Using the spin of an open shell in a 2-RDM bound: 7 electrons in 6 orbitals of the radical [BeH][CH]N with its N–H7 bond stretched to 1.30 Å

The radical CH₄BeN (SMILES [BeH][CH]N), with its N–H7 bond stretched from 1.01 to 1.30 Å. Bond lengths in Å: Be–C 1.66; C–N 1.39. We keep 7 electrons in 6 localized ROHF/6-31G* orbitals of the doublet, and freeze the other 14. Filled in the mean field: 1 = σ(Be–C), 2 = σ(N–H7), 3 = π(C–N). Half filled: 4 = p(Be) + p(C) − p(N). Empty: 5 = σ*(N–H7), 6 = σ*(Be–C).

H = Σ h_pq E_pq + ½ Σ (pq|rs)(E_pq E_rs − δ_qr E_ps), where E_pq = a_p†a_q + b_p†b_q, and a and b annihilate up and down electrons. Our bounds are for this finite model, defined by these rounded integrals, with h_pq = h_qp, (pq|rs) = (qp|rs) = (rs|pq) and all others zero. Repulsion integrals under 10 were replaced by their mean field. All energies are in millihartree.
h11 = −2698, h22 = −2922, h33 = −2888, h44 = −2282, h55 = −2275, h66 = −1684, h12 = 74, h13 = 31, h14 = 1, h15 = −13, h16 = 351, h23 = −51, h24 = 21, h25 = −425, h26 = 16, h34 = 100, h36 = 20, h45 = −22, h46 = 2, h56 = 3
(11|11) = 634, (11|22) = 230, (11|33) = 305, (11|44) = 439, (11|55) = 225, (11|66) = 510, (22|22) = 637, (22|33) = 468, (22|44) = 283, (22|55) = 602, (22|66) = 210, (33|33) = 579, (33|44) = 357, (33|55) = 450, (33|66) = 270, (44|44) = 409, (44|55) = 273, (44|66) = 379, (55|55) = 619, (55|66) = 205, (66|66) = 450
(14|14) = 57, (16|16) = 107, (23|23) = 32, (24|24) = 11, (25|25) = 173, (34|34) = 71, (35|35) = 19, (45|45) = 10, (46|46) = 22
(11|15) = 36, (11|16) = −105, (11|23) = −14, (11|24) = −23, (11|25) = 39, (11|34) = 70, (11|45) = 24, (11|56) = −14, (22|15) = −25, (22|16) = −34, (22|23) = 24, (22|24) = 28, (22|25) = 51, (22|26) = −16, (22|34) = −82, (22|36) = −10, (22|45) = −19, (33|12) = −14, (33|16) = −52, (33|23) = 11, (33|25) = 132, (33|34) = −93, (44|15) = 14, (44|16) = −74, (44|24) = −17, (44|25) = 52, (44|34) = 36, (44|45) = 19, (55|15) = −27, (55|16) = −33, (55|23) = 22, (55|24) = 28, (55|25) = 15, (55|26) = −17, (55|34) = −79, (55|45) = −23, (66|15) = 26, (66|16) = −68, (66|23) = −12, (66|24) = −18, (66|25) = 32, (66|34) = 56, (66|45) = 20, (66|56) = −10
(12|25) = −13, (13|14) = 19, (15|34) = 10, (16|34) = −20, (16|56) = 10, (23|34) = −14, (23|35) = 20, (23|45) = −12, (24|25) = −10, (25|34) = −38, (25|45) = 19, (25|56) = −11

How cheaply can we narrow the window on the energy E of the lowest doublet, and how much comes from its spin alone? The variational 2-RDM (two-electron reduced density matrix) lower bound, or bootstrap, is a semidefinite program. Its unknowns are the one- and two-body moments (expectation values), and it minimizes ⟨H⟩ under conditions that the true state meets. The moments that it finds, the minimizer, need not be those of any state. They can be taken real, and averaged over spin rotations. For an open shell, averaging over rotations makes the program smaller but the bound weaker. We start with the sum rules ⟨N⟩ = 7, ⟨E_pq N⟩ = 7⟨E_pq⟩ and ⟨S²⟩ = ¾, and with ⟨O†O⟩ ≥ 0 for every O that removes two electrons (the P condition), adds two (Q) or moves one (G). Our plan from the start is to take the state with Sz = S in place of the average over rotations. In the first step we compare that with some cheap conditions, and then we set a target for the gap. At each later step we try further conditions, going on to larger ones, up to a limit, if none gains much. We shortlist them by their results, and from that list keep the cheapest that meets the target, or else the cheapest that gains at least nine tenths as much as the best.

For orbital 1, say, α1 = a1†a1, β1 = b1†b1, α1′ = 1 − α1, n1 = E11, m1 = 2 − n1, q1 = n1 − 1, S1 is its spin, and z1 and s1 project on zero and single occupation. A configuration lists the number of electrons in each orbital. The upper bound comes from a trial state, here the lowest doublet eigenvector, at −11517.109. Its main configurations, with their weights rounded down, are 222100 97.1%, 202120 1.9%, 022102 0.46%, 211210 0.19%, 212020 0.05%, 121201 0.05%. Numbers are computed in floating point unless they are called proved. Proved bounds are rounded outwards. Unproved energies and gains can be off by 1 in their last digit, as we round them so that they add up. Working uses the printed numbers, an expectation value given without working uses the unrounded moments, and a 0 may be a small number rounded.

Step 1. P, Q and G give −11519.156, which leaves a gap of 2.047. We show a few of the moments, rounded, in units of 10⁻⁴. We mostly pick ones that differ a lot from the trial state's, or that a test below depends on.
moment | meaning | trial state | minimizer
z1 | σ(Be–C) empty | 47 | 56
m1n5 | holes in σ(Be–C) times electrons in σ*(N–H7) | 8 | 133
n5n6 | electrons in σ*(N–H7) times electrons in σ*(Be–C) | 5 | 123
S1·S4 | spin correlation of σ(Be–C) and orbital 4 | 0 | 24
S4·S6 | spin correlation of orbital 4 and σ*(Be–C) | 0 | 22
S5·S6 | spin correlation of σ*(N–H7) and σ*(Be–C) | 0 | 2
E61² | a pair from σ(Be–C) to σ*(Be–C) | −1374 | −1481
Against the trial state, the minimizer changes the terms of H that move no electrons by +3.62. Among the others, it saves most on moving a pair from σ(Be–C) to σ*(Be–C) (−1.15), then two electrons from σ(Be–C) and π(C–N) to orbital 4 and σ*(N–H7) (−1.13), then two electrons from σ(N–H7) and π(C–N) to orbital 4 and σ*(N–H7) (−0.55).

In this step we search separately for inequalities that involve the total spin, and reserve up to two numbered tests for them, even if other kinds of test promise more. To find the other numbered tests, we scan thousands of simple inequalities and equations at the minimizer, and pick a few that it breaks, favouring short ones with a large estimated gain.

(1) Let T = S1 + S6, the spin of σ(Be–C) and σ*(Be–C), and R = S − T. They must couple to spin ½, so T·S = ½(S² + T² − R²) is 0 if T² = 0, and otherwise has these ranges: T² = ¾, −¼ to ¾; T² = 2, −½ to 1. So T² − T·S ≥ 0.
⟨T·R⟩ = ⟨S1·S2 + S1·S3 + S1·S4 + S1·S5 + S2·S6 + S3·S6 + S4·S6 + S5·S6⟩ = 1 + (−1) + 24 + (−3) + (−2) + (−1) + 22 + 2 = 42
With T·S = T² + T·R, ⟨T² − T·S⟩ = ⟨−T·R⟩ = −42, which is impossible. The trial state gives 2.5.

(2) While σ*(Be–C) holds one electron, the other orbitals have spin 0 or 1, to make ½ in all. Then S6·S = ½(S² + S6² − (S − S6)²) is ¾ or −¼. So S6·S ≤ ¾ s6.
⟨S6·S⟩ = ⟨¾ s6 + S1·S6 + S2·S6 + S3·S6 + S4·S6 + S5·S6⟩ = ¾(7) + (−5) + (−2) + (−1) + 22 + 2 = 21.25
⟨¾ s6 − S6·S⟩ = ¾(7) − 21.25 = −16, which is impossible. The trial state gives 4.5. Mixing in 16/20.5 ≈ 78% of the trial state would repair it, so alone it can close at most that much of the gap.

(3) The spin of orbital 4 can couple to σ(Be–C) only while that holds one electron, and S1·S4 is −¾ in a singlet and ¼ in a triplet. So S1·S4 ≤ ¼ s1.
⟨¼ s1 − S1·S4⟩ = ¼(11) − 24 = −21.25, which is impossible. The trial state gives 2.2.

Erdahl's T1 condition is ⟨O†O + OO†⟩ ≥ 0 for any sum O of products of three annihilators. The three-body terms cancel. T2 is like T1, but for products of a creator followed by two annihilators. T2′ extends T2 by letting each of its two squares add its own single annihilators, on any of the same orbitals, to O. Braces limit O to some orbitals. Three sets in braces give the orbitals for each of O's three factors. Doublet or quartet limits O to that spin. We can ask that a few orbitals have a positive reduced density matrix, with only the electron numbers and spins that the other orbitals can complete. Its higher moments are new unknowns, shared with any other condition on those orbitals.
A condition's cost is its number of Lagrange multipliers: one for an equation or inequality, and r(r + 1)/2 for each spin block with r rows, which makes 2034 for P, Q and G. Its least eigenvalue is that of its matrix at the current minimizer, in the moments' units, with a row for each distinct product of operators. Its gain is the rise in the bound when we add it and solve again. A density matrix has a row for each allowed state. Higher moments are chosen to make the least eigenvalue as large as possible, even where kept conditions share them.
Instead of averaging over rotations, we can take the member |ψ⟩ of the multiplet with Sz = S. Its up and down moments are then separate unknowns, the sum rules say that N↑ − 4, N↓ − 3 and S₊ = Σ a_p†b_p annihilate it, and each block has one change in Sz instead of one spin.
To search for good orbitals for a type of condition, we estimate the gains of many choices, solve with up to three of the most promising, and list the best. Other candidates may just take the orbitals of a numbered test. In all we solve with 14 conditions, and list 11.
condition | cost | least eigenvalue | gain
(2) alone | 1 | – | 0.024
(3) alone | 1 | – | 0.136
(1) alone | 1 | – | 0.121
(2) for every choice of orbitals | 6 | – | 0.085
(1) for every choice of orbitals | 15 | – | 0.181
(3) for every choice of orbitals | 30 | – | 0.178
quartet T1 | 210 | −12 | 0.329
T1 on {6}{1,2,5}{1,3,4,5} | 255 | −34 | 0.696
T2′ on {1,4,6} | 606 | −30 | 0.233
density matrix of {1,2,4,5} | 846 | −1.1 | 0.705
P, Q and G for Sz = S | 5772 | – | 1.018
Taking Sz = S gains most in this table, but we put a low cap on the others' cost. Adding all of T1 instead would gain 1.393 at a cost of 2695. As planned, we take Sz = S from now on, and the gap falls to 1.029. We set a target of 0.15.

Step 2. The unit is now 10⁻⁵.
moment | meaning | trial state | minimizer
m1q4 | holes in σ(Be–C) times excess electrons in orbital 4 | 82 | 555
n5n6 | electrons in σ*(N–H7) times electrons in σ*(Be–C) | 46 | 1268
α3 − β3 | spin density of π(C–N) | 299 | 528
α4 − β4 | spin density of orbital 4 | 99618 | 99329
E51E43 | electrons from σ(Be–C) to σ*(N–H7) and from π(C–N) to orbital 4 | −2135 | −6729

(4) X = β4 + α6 − α1′ takes integer values, so X(X − 1) ≥ 0.
⟨½X(X − 1)⟩ = ⟨α1′ − α1′β4 − α1′α6 + β4α6⟩ = 550 − 321 − 534 + 248 = −57, which is impossible. The trial state gives 2.9.

(5) In a doublet, the spins of π(C–N) and orbital 4 are correlated equally along every axis, since 3 S3z S4z − S3·S4 has spin 2, which can't couple ½ to ½.
⟨3 S3z S4z − S3·S4⟩ = ⟨−½ α3′α4 + ½ β3′α4 + ½ α3′β4 + a3†b4†b3a4 − ½ β3′β4⟩ = −½(43) + ½(554) + ½(11) + 7 − ½(561) = −12.5, which is impossible.

Spin-resolved P, Q and G count only the part of O|ψ⟩ whose spin equals its Sz = M ≥ 0. With O′ = [S₊, O] and O″ = [S₊, O′], its squared norm is ⟨O†O⟩ − ⟨O′†O′⟩/(2M + 2) + ⟨O″†O″⟩/(2(2M + 2)(2M + 3)). The quadrupole sum rules say that all two-body operators of spin 2 have zero expectation in a doublet.
We solve with 14 conditions, and list 10.
condition | cost | least eigenvalue | gain
(4) for every choice of orbitals | 60 | – | 0.043
T1 on {1,4,6} | 92 | −67 | 0.115
T2 on {1,2} | 116 | −25 | 0.005
quadrupole sum rules | 120 | – | 0.050
density matrix of {1,4,6} | 218 | – | 0.380
density matrix of {1,5,6} | 218 | – | 0.386
T2 on {1,5,6}†{1}{3,4} | 384 | −159 | 0.258
spin-resolved P | 786 | −4.6 | 0.003
spin-resolved Q | 786 | −24 | 0.010
spin-resolved G | 3294 | −45 | 0.062
We keep the density matrix of {1,5,6}, and the gap falls to 0.643.

Step 3. The unit is now 10⁻⁴.
moment | meaning | trial state | minimizer
m1m3 | holes in σ(Be–C) times holes in π(C–N) | 8 | 35
m1q4 | holes in σ(Be–C) times excess electrons in orbital 4 | 8 | 38
α3 − β3 | spin density of π(C–N) | 30 | 37
α4 − β4 | spin density of orbital 4 | 9962 | 9948
E52E43 | electrons from σ(N–H7) to σ*(N–H7) and from π(C–N) to orbital 4 | 624 | 688

(6) This tests the amplitude for moving an electron from σ(N–H7) to orbital 4 with the T1 operators u = a1b4a6 and v = a1b2a6, writing (u,v) for ⟨u†v + vu†⟩.
(u,u) = ⟨α1β4α6 + α1′β4′α6′⟩ = ⟨α1′ − α1′β4 − α1′α6 + β4α6⟩ = 54 − 23 − 52 + 16 = −5, which is already impossible
(v,v) = ⟨α1β2α6 + α1′β2′α6′⟩ = ⟨α6 + α1′β2′ − α1′α6 − β2′α6⟩ = 54 + 4 − 52 − 5 = 1
(u,v) = ⟨−b4†b2α1′ + b4†b2α6⟩ = −(−3) + (−2) = 1
For O = 3u − v, (O,O) = 9(−5) + 1 − 6(1) = −50, which is impossible. The trial state gives 3.2.

(7) X = β3′ + α6 − α1′ takes integer values, so X(X − 1) ≥ 0.
⟨½X(X − 1)⟩ = ⟨α1′ − α1′β3′ − α1′α6 + β3′α6⟩ = 54 − 21 − 52 + 14 = −5, which is impossible. The trial state gives 0.3.

A triangle inequality says that the probabilities of an occupation pattern on three spin orbitals and of its opposite have a nonnegative sum.
We solve with 15 conditions, and list 11.
condition | cost | least eigenvalue | gain
(6) with any coefficients | 3 | −4.6 | 0.036
(7) for every choice of orbitals | 60 | – | 0.032
T2 on {3,4} | 116 | −1.2 | 0.010
quadrupole sum rules | 120 | – | 0.060
density matrix of {1,4,6} | 218 | – | 0.171
T1 on {1,3,4,6} | 620 | −8.9 | 0.126
spin-resolved P | 786 | −0.91 | 0.003
spin-resolved Q | 786 | −0.62 | 0.008
T2 on {2,3,5}†{1}{3,4,6} | 846 | −13 | 0.096
all triangle inequalities | 880 | −5.2 | 0.079
spin-resolved G | 3294 | −2.0 | 0.047
We keep the density matrix of {1,4,6}, and the gap falls to 0.472.

Step 4.
moment | meaning | trial state | minimizer
m3 | holes in π(C–N) | 35 | 42
s4 | orbital 4 singly occupied | 9962 | 9955
α4 − β4 | spin density of orbital 4 | 9962 | 9951
α5 − β5 | spin density of σ*(N–H7) | 2 | 6
E52² | a pair from σ(N–H7) to σ*(N–H7) | −2770 | −2791
Against the trial state, the minimizer changes the terms of H that move no electrons by +1.22. Among the others, it saves most on moving a pair from σ(N–H7) to σ*(N–H7) (−0.36), then two electrons from σ(N–H7) and π(C–N) to orbital 4 and σ*(N–H7) (−0.32), then two electrons from σ(Be–C) and π(C–N) to orbital 4 and σ*(N–H7) (−0.18).

(8) In a doublet, the spins of σ(N–H7) and π(C–N) are correlated equally along every axis, since S2·S3 − 3 S2z S3z has spin 2, which can't couple ½ to ½.
⟨S2·S3 − 3 S2z S3z⟩ = ⟨−½ α2′α3′ + ½ β2′α3′ + ½ α2′β3′ − a2†b3†b2a3 − ½ β2′β3′⟩ = −½(1) + ½(2) + ½(14) − 2 − ½(17) = −3, which is impossible.

We solve with 13 conditions, and list 9.
condition | cost | least eigenvalue | gain
T2 on {3,4} | 116 | −0.93 | 0.006
quadrupole sum rules | 120 | – | 0.058
density matrix of {3,4,5} | 218 | – | 0.032
T1 on {2,3,4,5} | 620 | −6.2 | 0.131
T1 on {1,3,4,6} | 620 | −3.0 | 0.027
spin-resolved Q | 786 | −0.50 | 0.005
spin-resolved P | 786 | −1.2 | 0.004
T2 on {2,4,5}†{2}{1,2,3,5} | 1020 | −2.7 | 0.035
spin-resolved G | 3294 | −1.9 | 0.050
We keep T1 on {2,3,4,5}, and the gap falls to 0.341.

Step 5. The unit is now 10⁻⁵.
moment | meaning | trial state | minimizer
m1n5 | holes in σ(Be–C) times electrons in σ*(N–H7) | 80 | 191
m2n5 | holes in σ(N–H7) times electrons in σ*(N–H7) | 8238 | 8369
α4 − β4 | spin density of orbital 4 | 99618 | 99535
α5 − β5 | spin density of σ*(N–H7) | 21 | 50
E52² | a pair from σ(N–H7) to σ*(N–H7) | −27698 | −27856

(9) This tests the amplitude for moving an electron from σ(Be–C) to π(C–N) with the T1 operators u = b2b3b5, v = b1b2b5 and w = b1b3b5.
(u,u) = ⟨β2β3β5 + β2′β3′β5′⟩ = ⟨β5 + β2′β3′ − β2′β5 − β3′β5⟩ = 2205 + 129 − 2175 − 158 = 1
(v,v) = ⟨β1β2β5 + β1′β2′β5′⟩ = ⟨β5 + β1′β2′ − β1′β5 − β2′β5⟩ = 2205 + 34 − 60 − 2175 = 4
(w,w) = ⟨β1β3β5 + β1′β3′β5′⟩ = ⟨β5 + β1′β3′ − β1′β5 − β3′β5⟩ = 2205 + 64 − 60 − 158 = 2051
(u,v) = ⟨b3†b1β2′ − b3†b1β5⟩ = 18 − (−10) = 28
(u,w) = ⟨−b2†b1β3′ + b2†b1β5⟩ = −45 + (−76) = −121
(v,w) = ⟨−b3†b2β1′ + b3†b2β5⟩ = −(−2) + 30 = 32
For O = 10u − 8v + w, (O,O) = 100(1) + 64(4) + 2051 − 160(28) + 20(−121) − 16(32) = −5005, which is impossible. The trial state gives 1752. So alone it can close at most 5005/6757 ≈ 74% of the gap.

We solve with 24 conditions, and list 12. From a long list like this one we also drop some at random, but never the best of all.
condition | cost | least eigenvalue | gain
(9) alone | 1 | – | 0.011
(9) with any coefficients | 6 | −31 | 0.013
T2 on {3,4} | 116 | −4.6 | 0.001
quadrupole sum rules | 120 | – | 0.048
spin-resolved Q | 786 | −2.9 | 0.003
spin-resolved P | 786 | −3.9 | 0.004
all triangle inequalities | 880 | −4.2 | 0.001
T1 on {1,2,3,4,5} | 2660 | −33 | 0.104
spin-resolved G | 3294 | −12 | 0.030
T2 on {1,2,3,5,6}†{1,2}{2,5,6} | 7130 | −32 | 0.059
all of T1 | 8610 | −80 | 0.240
T2 on {1,2,3,4,5,6}†{1,2,5,6}{1,2,5,6} | 18888 | −60 | 0.126
We keep all of T1, and the gap falls to 0.101.

That meets the target. All three spin-resolved conditions and the quadrupole sum rules, in place of our additions, would leave 0.914. Leaving out each addition in turn would lose 0.018, 0.006, 0.000 and 0.240. So T1 on {2,3,4,5}, the costliest that the target can spare, could now be dropped, which would save 620 and leave a gap of 0.101. For comparison, P, Q and G for Sz = S would leave 0.161 with all of T1 at a cost of 8610, or 0.003 with all of T2′ at a cost of 109632.

For the conditions that we kept, the Lagrange multipliers write H as a constant plus terms with nonnegative expectation values (a sum-of-squares certificate, too long to print). Rounding them and the trial state, checking in exact arithmetic and rounding the result outwards proves −11517.211 ≤ E ≤ −11517.109.
Evaluating the certificate in the trial state shows where the remaining gap is, rounded so as to add up: 0.002 in P, 0.007 in Q, 0.049 in G, 0.007 in the density matrix of {1,5,6}, 0.004 in the density matrix of {1,4,6} and 0.032 in all of T1. The other condition has under 0.001.